A particle on a graph of eight sites and nine bonds with three leads

A particle hops with amplitude −1 along the bonds 1–2, 2–3, 2–4, 3–4, 4–5, 4–6, 4–7, 6–7, 7–8, and along semi-infinite chains: one at site 1, one at site 3 and one at site 6. The graph's sites have energies ε, and the chains' sites 0. Is the bottom of the spectrum, E₀, a bound state below the band edge −2?
  (a) ε = (0, 0, 0, 0, 0, 0, 0, 0)
  (b) ε = (−1, 0, 0, −1, −1, 0, 0, −1)
  (c) ε = (0, 0, 0, −1, 1, −1, 0, 0)
  (d) ε = (0, 0, 0, 0, 1, 0, 0, 1)

Bounds are rounded outwards (lower ones down, upper ones up). Percentages come from the rounded numbers as printed.

(a) No hopping is positive, so for any positive ψ, H minus the ratios Hψ/ψ is a sum of squares. The least ratio is therefore a lower bound, even if ψ is not normalizable. Let ψ change by a factor x with each step out along a chain, where the ratio is then −x − 1/x. With x = 2/5 and ψ = (6, 15, 15, 23, 8, 15, 15, 6), Hψ on the graph is
  −15 − 12/5 = −87/5, −6 − 15 − 23 = −44, −15 − 23 − 6 = −44, −15 − 15 − 8 − 15 − 15 = −68, −23, −23 − 15 − 6 = −44, −23 − 15 − 6 = −44, −15
The least ratio is −68/23 there and −29/10 outside, so E₀ ≥ −68/23 ≥ −2.9566.

For an upper bound, take x = 2/5 and ψ = (2, 6, 6, 9, 3, 6, 6, 2). A chain at site i has the amplitudes ψᵢx, ψᵢx², …, which add ψᵢ²x²/(1 − x²) to the squared norm and −2ψᵢ²x/(1 − x²) to the energy. Over the chains Σψᵢ² = 76, so ⟨H⟩ = [−2(12 + 36 + 54 + 54 + 27 + 54 + 54 + 36 + 12) − 76·(20/21)]/[242 + 76·(4/21)] = −7879/2693 ≤ −2.9257. As that is below −2, the particle binds.

Hence −2.9566 ≤ E₀ ≤ −2.9257, a gap of 3.3% of the trial state's binding energy (2.9257 − 2 = 0.9257). Numerically (uncertified) E₀ ≈ −2.9281, so the lower bound has 92% of the slack.

(b) With x = 1/3 and ψ = (6, 12, 11, 22, 9, 11, 11, 5), Hψ is
  −6 − 12 − 2 = −20, −6 − 11 − 22 = −39, −12 − 22 − 11/3 = −113/3, −22 − 12 − 11 − 9 − 11 − 11 = −76, −9 − 22 = −31, −22 − 11 − 11/3 = −110/3, −22 − 11 − 5 = −38, −5 − 11 = −16
The least ratio is −38/11 there and −10/3 outside, so E₀ ≥ −38/11 ≥ −3.4546.

For an upper bound, take x = 1/3 and ψ = (2, 4, 4, 8, 3, 4, 4, 2). Over the chains Σψᵢ² = 36, so ⟨H⟩ = [−2(8 + 16 + 32 + 32 + 24 + 32 + 32 + 16 + 8) − 4 − 64 − 9 − 4 − 36·(3/4)]/[145 + 36·(1/8)] = −1016/299 ≤ −3.3979. As that is below −2, the particle binds.

Hence −3.4546 ≤ E₀ ≤ −3.3979, a gap of 4.1% of the trial state's binding energy (3.3979 − 2 = 1.3979). Numerically E₀ ≈ −3.4022, so the lower bound has 92% of the slack.

(c) With x = 1/3 and ψ = (5, 14, 14, 29, 7, 21, 16, 5), Hψ is
  −14 − 5/3 = −47/3, −5 − 14 − 29 = −48, −14 − 29 − 14/3 = −143/3, −29 − 14 − 14 − 7 − 21 − 16 = −101, 7 − 29 = −22, −21 − 29 − 16 − 7 = −73, −29 − 21 − 5 = −55, −16
The least ratio is −101/29 there and −10/3 outside, so E₀ ≥ −101/29 ≥ −3.4828.

For an upper bound, take x = 1/3 and ψ = (1, 4, 4, 9, 2, 7, 5, 1). Over the chains Σψᵢ² = 66, so ⟨H⟩ = [−2(4 + 16 + 36 + 36 + 18 + 63 + 45 + 35 + 5) − 81 + 4 − 49 − 66·(3/4)]/[193 + 66·(1/8)] = −2766/805 ≤ −3.4360. As that is below −2, the particle binds.

Hence −3.4828 ≤ E₀ ≤ −3.4360, a gap of 3.3% of the trial state's binding energy (3.436 − 2 = 1.436). Numerically E₀ ≈ −3.4440, so the lower bound has 83% of the slack.

(d) With x = 2/5 and ψ = (8, 20, 20, 30, 8, 20, 19, 5), Hψ is
  −20 − 16/5 = −116/5, −8 − 20 − 30 = −58, −20 − 30 − 8 = −58, −20 − 20 − 8 − 20 − 19 = −87, 8 − 30 = −22, −30 − 19 − 8 = −57, −30 − 20 − 5 = −55, 5 − 19 = −14
The least ratio is −29/10 there and −29/10 outside, so E₀ ≥ −29/10 = −2.9.

For an upper bound, take x = 2/5 and ψ = (2, 5, 5, 8, 2, 5, 5, 1). Over the chains Σψᵢ² = 54, so ⟨H⟩ = [−2(10 + 25 + 40 + 40 + 16 + 40 + 40 + 25 + 5) + 4 + 1 − 54·(20/21)]/[173 + 54·(4/21)] = −3699/1283 ≤ −2.8830. As that is below −2, the particle binds.

Hence −2.9 ≤ E₀ ≤ −2.8830, a gap of 1.9% of the trial state's binding energy (2.883 − 2 = 0.883). Numerically E₀ ≈ −2.8880, so the lower bound has 71% of the slack.